Ground-state bootstrap of three planar rotors with gear-like coupling

The angles φⱼ have period 2π, and nⱼ = −i ∂/∂φⱼ has no cut-off. H = n₁² + 2n₂² + n₃² + V, with
  V = −0.5 cos(φ₁ + φ₂) − 0.5 cos(φ₂ + φ₃) − 6 cos 3φ₁ − 2 cos 3φ₂.
Bound the ground energy E₀ on both sides.

Bounds are rounded outwards (lower ones down, upper ones up). Gaps and growth factors come from the printed numbers.

The ground state is invariant under (φ₁, φ₂, φ₃) → (−φ₁, −φ₂, −φ₃). For an angle θ, write i[H, θ] = 2κm with [θ, m] = i, and V′ = i[m, V]. The stationarity of m sin tθ is the recursion 2κt⟨m cos tθ m⟩ = ⟨V′ sin tθ⟩ − ½κt³⟨cos tθ⟩. For instance, at t = 1:
  θ = 3φ₁: κ = 9, m = (1/3)n₁, V′ = (sin(φ₁ + φ₂) + 36 sin 3φ₁)/6
    ⟨m cos θ m⟩ = (36 − 54⟨cos 3φ₁⟩ + ⟨cos(2φ₁ − φ₂)⟩ − ⟨cos(4φ₁ + φ₂)⟩ − 36⟨cos 6φ₁⟩)/216
  θ = φ₁ + φ₂: κ = 3, m = (n₁ + 2n₂)/3, V′ = (3 sin(φ₁ + φ₂) + 2 sin(φ₂ + φ₃) + 36 sin 3φ₁ + 24 sin 3φ₂)/6
    ⟨m cos θ m⟩ = (3 − 18⟨cos(φ₁ + φ₂)⟩ + 2⟨cos(φ₁ − φ₃)⟩ + 36⟨cos(2φ₁ − φ₂)⟩ + 24⟨cos(φ₁ − 2φ₂)⟩ − 3⟨cos(2φ₁ + 2φ₂)⟩ − 2⟨cos(φ₁ + 2φ₂ + φ₃)⟩ − 36⟨cos(4φ₁ + φ₂)⟩ − 24⟨cos(φ₁ + 4φ₂)⟩)/72
  θ = 3φ₂: κ = 18, m = (1/3)n₂, V′ = (sin(φ₁ + φ₂) + sin(φ₂ + φ₃) + 12 sin 3φ₂)/6
    ⟨m cos θ m⟩ = (12 + ⟨cos(φ₁ − 2φ₂)⟩ − 108⟨cos 3φ₂⟩ + ⟨cos(2φ₂ − φ₃)⟩ − ⟨cos(φ₁ + 4φ₂)⟩ − ⟨cos(4φ₂ + φ₃)⟩ − 12⟨cos 6φ₂⟩)/432

For a real periodic F, H is the local energy ε = (H exp F)/exp F plus a positive form in the operators ∂ⱼ − ∂ⱼF. Take
  F = 0.04 cos(φ₁ + φ₂) + 0.12 cos(φ₂ + φ₃) + 0.44 cos 3φ₁ + 0.11 cos 3φ₂
  ∂₁F = −0.04 sin(φ₁ + φ₂) − 1.32 sin 3φ₁
  ∂₂F = −0.04 sin(φ₁ + φ₂) − 0.12 sin(φ₂ + φ₃) − 0.33 sin 3φ₂
  ∂₃F = −0.12 sin(φ₂ + φ₃)
  ε = −1.0041 − 0.38 cos(φ₁ + φ₂) − 0.0096 cos(φ₁ − φ₃) − 0.14 cos(φ₂ + φ₃) − 2.04 cos 3φ₁ − 0.0528 cos(2φ₁ − φ₂) − 0.0264 cos(φ₁ − 2φ₂) − 0.02 cos 3φ₂ − 0.0792 cos(2φ₂ − φ₃) + 0.0024 cos(2φ₁ + 2φ₂) + 0.0096 cos(φ₁ + 2φ₂ + φ₃) + 0.0216 cos(2φ₂ + 2φ₃) + 0.0528 cos(4φ₁ + φ₂) + 0.0264 cos(φ₁ + 4φ₂) + 0.0792 cos(4φ₂ + φ₃) + 0.8712 cos 6φ₁ + 0.1089 cos 6φ₂
A sum of squares proves ε ≥ −3.2, so E₀ ≥ −3.2.

At level L, an operator O combines products of up to L of V's exponentials, and of up to L − 1 with one nⱼ. Every state has ⟨O†O⟩ ≥ 0, and the ground state is stationary and has ⟨O†[H, O]⟩ ≥ 0 too. The least and greatest ⟨H⟩ that they allow bound E₀, by exactly checked semidefinite duals. The gap is from the lower bound to the best trial energy, relative to the energy gained from V, −E₀ ≈ 1.92.

L | operators | lower, from ⟨O†O⟩ alone | lower | upper | gap | seconds
1 | 12 | −2.98 | −2.38 | none | 0.24 | 0.09
2 | 68 | −1.986 | −1.9270 | 9.54 | 0.0021 | 12

Trial states give E₀ ≤ −1.828 (a product state) and E₀ ≤ −1.9229 (all |nⱼ| ≤ 13). With constraints left out at level 2:

restriction | lower | distance from the best trial energy grows by
no exponential multiplies an nⱼ | −1.992 | ×17
⟨O†[H, O]⟩ ≥ 0 only at level 1, stationarity kept | −1.977 | ×13
no new operator uses φ₂ + φ₃ | −1.941 | ×4.4

The constraints bound other means too. The last two columns are uncertified.

mean of | certified at level 2, with ⟨H⟩ ≤ the trial energy | an optimum of ⟨O†O⟩ ≥ 0 at level 1 | product state
cos(φ₁ + φ₂) | [0.179, 0.264] | 0.62 | 0 within 10⁻⁴
cos(φ₂ + φ₃) | [0.163, 0.201] | 0.41 | 0 within 10⁻⁴
cos 3φ₁ | [0.497, 0.522] | 0.58 | 0.50
cos 3φ₂ | [0.1097, 0.1182] | 0.27 | 0.11

Second-order perturbation theory gives −2.194, which is provably too low.